Concavity between exact solutions for a particle on the 3-sphere

(a) A particle on the unit 3-sphere has H = −∇² + V with V = −(7/4) cos θ − (1/4) cos²θ (ħ²/2m = 1), where θ is the angle from a pole. E₀ is its lowest energy. Enclose E₀ using nearby potentials whose lowest states are known in closed form.
(b) As in (a), with V = −(7/2) cos θ − cos²θ.
(c) As in (a), with V = −(21/4) cos θ − (9/4) cos²θ.

Bounds, including those on roots, are rounded outwards (lower ones down, upper ones up). Gaps and percentages come from the rounded numbers as printed.

(a) The ground state has no node, so work among functions of θ alone. Here ∇²ψ = ψ″ + 2ψ′ cot θ, with weight sin²θ. With c = cos θ ∈ [−1, 1], V = −c²/4 − 7c/4.

Let λ be the coefficient of c in V, here −7/4. The lowest level E(λ) is a minimum of linear functions, so it is concave. With φ = e^(c/2),
  Hφ = [(λ + 3/2)c − 1/4]φ
  H(cφ) = [(λ + 5/2)c² + 11c/4 − 1]φ
  H(c²φ) = [(λ + 7/2)c³ + 31c²/4 − 2c − 2]φ
At λ = −N − 3/2, H keeps polynomials of degree N in c, times φ. The N + 1 eigenfunctions so found have at most N nodes in 0 < θ < π, so they are the lowest.

N = 0, λ = −3/2: E = −1/4.

N = 1, λ = −5/2: the matrix [[−1/4, −1], [−1, 11/4]] has the characteristic polynomial E² − 5E/2 − 27/16, with lowest root 5/4 − √13/2, between −0.5528 and −0.5527.

N = 2, λ = −7/2: the matrix [[−1/4, −1, −2], [−2, 11/4, −2], [0, −1, 31/4]] has the characteristic polynomial E³ − 41E²/4 + 235E/16 + 1557/64, with lowest root between −0.9573 and −0.9572.

The chord from N = 0 to 1 lies under the curve, so E₀ ≥ (3/4)(−0.25) + (1/4)(−0.5528) ≥ −0.3257. The chord from N = 2 to 1, continued, lies over it: E₀ ≤ (7/4)(−0.5527) − (3/4)(−0.9573) ≤ −0.2492.

A trial state does better. Take ψ = 1 + 7c/12 + c²/6, so that ψ′ = (−c/3 − 7/12) sin θ. Averaging over the normalized measure, ⟨cⁿ⁺²⟩/⟨cⁿ⟩ = (n + 1)/(n + 4) and odd moments vanish, so ⟨c²⟩ = 1/4, ⟨c⁴⟩ = 1/8 and ⟨c⁶⟩ = 5/64. Then
  norm = ⟨c⁴/36 + 7c³/36 + 97c²/144 + 7c/6 + 1⟩ = 1/288 + 97/576 + 1 = 75/64
  kinetic = ⟨−c⁴/9 − 7c³/18 − 11c²/48 + 7c/18 + 49/144⟩ = −1/72 − 11/192 + 49/144 = 155/576
  potential = ⟨−c⁶/144 − 7c⁵/72 − 293c⁴/576 − 847c³/576 − 55c²/24 − 7c/4⟩ = −5/9216 − 293/4608 − 55/96 = −1957/3072
and E₀ ≤ (155/576 − 1957/3072)/(75/64) = −3391/10800 < −0.31398.

So −0.32570 ≤ E₀ ≤ −0.31398, a gap of 0.69% of the zero-point energy (1.69). Numerically (uncertified) E₀ ≈ −0.314254. On the same scale the lower bound misses it by 0.68%, and the upper bounds −0.24920 and −0.31398 by 3.8% and 0.016%.

(b) With c = cos θ ∈ [−1, 1], V = −c² − 7c/2.

Let λ be the coefficient of c in V, here −7/2. With φ = e^c,
  Hφ = [(λ + 3)c − 1]φ
  H(cφ) = [(λ + 5)c² + 2c − 2]φ
  H(c²φ) = [(λ + 7)c³ + 7c² − 4c − 2]φ
At λ = −2N − 3, H keeps polynomials of degree N in c, times φ.

N = 0, λ = −3: E = −1.

N = 1, λ = −5: the matrix [[−1, −2], [−2, 2]] has the characteristic polynomial (E − 3)(E + 2), with lowest root −2.

N = 2, λ = −7: the matrix [[−1, −2, −2], [−4, 2, −4], [0, −2, 7]] has the characteristic polynomial (E − 3)(E² − 5E − 26), with lowest root 5/2 − √129/2, between −3.179 and −3.1789.

The chord from N = 0 to 1 lies under the curve, so E₀ ≥ (3/4)(−1) + (1/4)(−2) ≥ −1.25. The chord from N = 2 to 1, continued, lies over it: E₀ ≤ (7/4)(−2) − (3/4)(−3.179) ≤ −1.1157.

A trial state does better. Take ψ = 1 + 4c/3 + 2c²/3, so that ψ′ = (−4c/3 − 4/3) sin θ. Averaging over the normalized measure, ⟨cⁿ⁺²⟩/⟨cⁿ⟩ = (n + 1)/(n + 4) and odd moments vanish, so ⟨c²⟩ = 1/4, ⟨c⁴⟩ = 1/8 and ⟨c⁶⟩ = 5/64. Then
  norm = ⟨4c⁴/9 + 16c³/9 + 28c²/9 + 8c/3 + 1⟩ = 1/18 + 7/9 + 1 = 11/6
  kinetic = ⟨−16c⁴/9 − 32c³/9 + 32c/9 + 16/9⟩ = −2/9 + 16/9 = 14/9
  potential = ⟨−4c⁶/9 − 10c⁵/3 − 28c⁴/3 − 122c³/9 − 31c²/3 − 7c/2⟩ = −5/144 − 7/6 − 31/12 = −545/144
and E₀ ≤ (14/9 − 545/144)/(11/6) = −107/88 < −1.2159.

So −1.2500 ≤ E₀ ≤ −1.2159, a gap of 1.0% of the zero-point energy (3.27). Numerically (uncertified) E₀ ≈ −1.22642. On the same scale the lower bound misses it by 0.72%, and the upper bounds −1.1157 and −1.2159 by 3.4% and 0.32%.

(c) With c = cos θ ∈ [−1, 1], V = −9c²/4 − 21c/4.

Let λ be the coefficient of c in V, here −21/4. With φ = e^(3c/2),
  Hφ = [(λ + 9/2)c − 9/4]φ
  H(cφ) = [(λ + 15/2)c² + 3c/4 − 3]φ
  H(c²φ) = [(λ + 21/2)c³ + 23c²/4 − 6c − 2]φ
At λ = −3N − 9/2, H keeps polynomials of degree N in c, times φ.

N = 0, λ = −9/2: E = −9/4.

N = 1, λ = −15/2: the matrix [[−9/4, −3], [−3, 3/4]] has the characteristic polynomial E² + 3E/2 − 171/16, with lowest root −3/4 − 3√5/2, between −4.1042 and −4.1041.

N = 2, λ = −21/2: the matrix [[−9/4, −3, −2], [−6, 3/4, −6], [0, −3, 23/4]] has the characteristic polynomial E³ − 17E²/4 − 741E/16 + 6957/64, with lowest root between −6.1515 and −6.1514.

The chord from N = 0 to 1 lies under the curve, so E₀ ≥ (3/4)(−2.25) + (1/4)(−4.1042) ≥ −2.7136. The chord from N = 2 to 1, continued, lies over it: E₀ ≤ (7/4)(−4.1041) − (3/4)(−6.1515) ≤ −2.5685.

A trial state does better. Take ψ = 1 + 2c + 4c²/3, so that ψ′ = (−8c/3 − 2) sin θ. Averaging over the normalized measure, ⟨cⁿ⁺²⟩/⟨cⁿ⟩ = (n + 1)/(n + 4) and odd moments vanish, so ⟨c²⟩ = 1/4, ⟨c⁴⟩ = 1/8 and ⟨c⁶⟩ = 5/64. Then
  norm = ⟨16c⁴/9 + 16c³/3 + 20c²/3 + 4c + 1⟩ = 2/9 + 5/3 + 1 = 26/9
  kinetic = ⟨−64c⁴/9 − 32c³/3 + 28c²/9 + 32c/3 + 4⟩ = −8/9 + 7/9 + 4 = 35/9
  potential = ⟨−4c⁶ − 64c⁵/3 − 43c⁴ − 44c³ − 93c²/4 − 21c/4⟩ = −5/16 − 43/8 − 93/16 = −23/2
and E₀ ≤ (35/9 − 23/2)/(26/9) = −137/52 < −2.6346.

So −2.7136 ≤ E₀ ≤ −2.6346, a gap of 1.6% of the zero-point energy (4.81). Numerically (uncertified) E₀ ≈ −2.68736. On the same scale the lower bound misses it by 0.55%, and the upper bounds −2.5685 and −2.6346 by 2.5% and 1.1%.